Intensity-dependent Rabi model with a Kerr term: can a converged truncation be trusted?

A doublet (σz = ±1, σ₊ = σ₋† = |↑⟩⟨↓|) couples to an untruncated oscillator a. In units of a's quantum,
H = a†a + 4σz + 0.001a†²a² + 0.48(a√(a†a) + √(a†a)a†)(σ₊ + σ₋).
Among the states that H connects to |0,↓⟩ (no quanta), the lowest level seems to settle when a few are kept. Is that plateau the sector's ground energy?

Bounds are rounded outwards (lower ones down, upper ones up). Gaps and percentages come from the printed numbers, and the percentage for the plateau is rounded up.

a√(a†a)σ₊ annihilates |0,↓⟩, and √(a†a)a†σ₊ and √(a†a)a†σ₋ alternately generate |0,↓⟩, |1,↑⟩, |2,↓⟩, |3,↑⟩, |4,↓⟩, …. In this chain d(n) = ⟨n|H|n⟩ and β(n) = ⟨n−1|H|n⟩², counting sites from 0.
|2j,↓⟩: d(2j) = 2j − 4 + 0.001(2j)(2j−1) = 0.004j² + 1.998j − 4, β(2j) = 0.2304(2j)².
|2j+1,↑⟩: d(2j+1) = (2j+1) + 4 + 0.001(2j+1)(2j) = 0.004j² + 2.002j + 5, β(2j+1) = 0.2304(2j+1)².
Thus d = −4, 5, −1.998, 7.006, 0.012, 9.02, 2.03, 11.042, … and β = 0, 0.2304, 0.9216, 2.0736, 3.6864, 5.76, 8.2944, 11.2896, ….

Cut after sites 1, 2, 3, 4, 6 and 8, the chain gives the upper bounds −4.02552759, −4.02687621, −4.02702181, −4.02703650, −4.02703878 and −4.02703883.

Further along, a flat wave of alternating sign has about this energy:
n | (d(n) + d(n+1))/2 | β(n+1) | β(n+2) | mean d minus both √β
2 | 2.504 | 2.0736 | 3.6864 | −0.856
4 | 4.516 | 5.76 | 8.2944 | −0.764
10 | 10.6 | 27.8784 | 33.1776 | −0.440
20 | 20.9 | 101.6064 | 111.5136 | 0.260
40 | 42.1 | 387.3024 | 406.4256 | 2.26
100 | 110.5 | 2350.3104 | 2397.0816 | 13.1
200 | 240.5 | 9308.3904 | 9401.2416 | 47.1
400 | 560.5 | 37048.5504 | 37233.5616 | 175

For any weight q > 0, a link can lower the energy by at most qψ(n)² + (β/q)ψ(n−1)², by a completed square. So H ≥ diag R, with R(n) = d(n) − q(n) − β(n+1)/q(n+1) and q(0) = 0. The weights q(2j) = 0.64(2j) and q(2j+1) = 0.8(2j+1) give
R(2j) = 0.004j² + 1.998j − 4 − 0.64(2j) − 0.288(2j+1) = 0.004j² + 0.142j − 4.288,
R(2j+1) = 0.004j² + 2.002j + 5 − 0.8(2j+1) − 0.36(2j+2) = 0.004j² − 0.318j + 3.48.
So the lowest energy is E ≥ R(0) = −4.288.

Now keep up to 7 sites exact. Beyond site 6, R(n) ≥ R(8) = −3.656 ≥ x = −4.02705, so there the pivots of H − x, eliminated inwards by p(n) = d(n) − x − β(n+1)/p(n+1), are at least q(n). From q(7) = 5.6, rounding down:
p(6): 6.05705 − 11.2896/5.6 → 4.04105
p(5): 13.04705 − 8.2944/4.04105 → 10.99451
p(4): 4.03905 − 5.76/10.99451 → 3.51515
p(3): 11.03305 − 3.6864/3.51515 → 9.98433
p(2): 2.02905 − 2.0736/9.98433 → 1.82136
p(1): 9.02705 − 0.9216/1.82136 → 8.52105
p(0): 0.02705 − 0.2304/8.52105 → 0.00001
All are positive, so E ≥ −4.02705. Each row below is a separate certificate, whose pivots keep more digits than the worked ones. With S = d(0) − E ≈ 0.0270:
last site kept | lower (pivots) | upper (chain cut there) | gap/S | time
1 | −4.15 (tail) | −4.02 | 4.8 | 3 ms
2 | −4.0280 | −4.0268 | 0.044 | 4 ms
3 | −4.027047 | −4.027021 | 9.6e-4 | 4 ms
4 | −4.0270460 | −4.0270365 | 3.5e-4 | 4 ms
5 | −4.02703898 | −4.02703851 | 1.7e-5 | 4 ms
6 | −4.02703895 | −4.02703878 | 6.3e-6 | 7 ms
(tail): set by the least R further out.

So the plateau is the lowest level, to within 0.0005% of S. The last trial state peaks on site 0, |0,↓⟩, with ⟨a†a⟩ ≈ 0.00499 and ⟨σz⟩ ≈ −0.994 (uncertified). The first bound is short by 967% of S.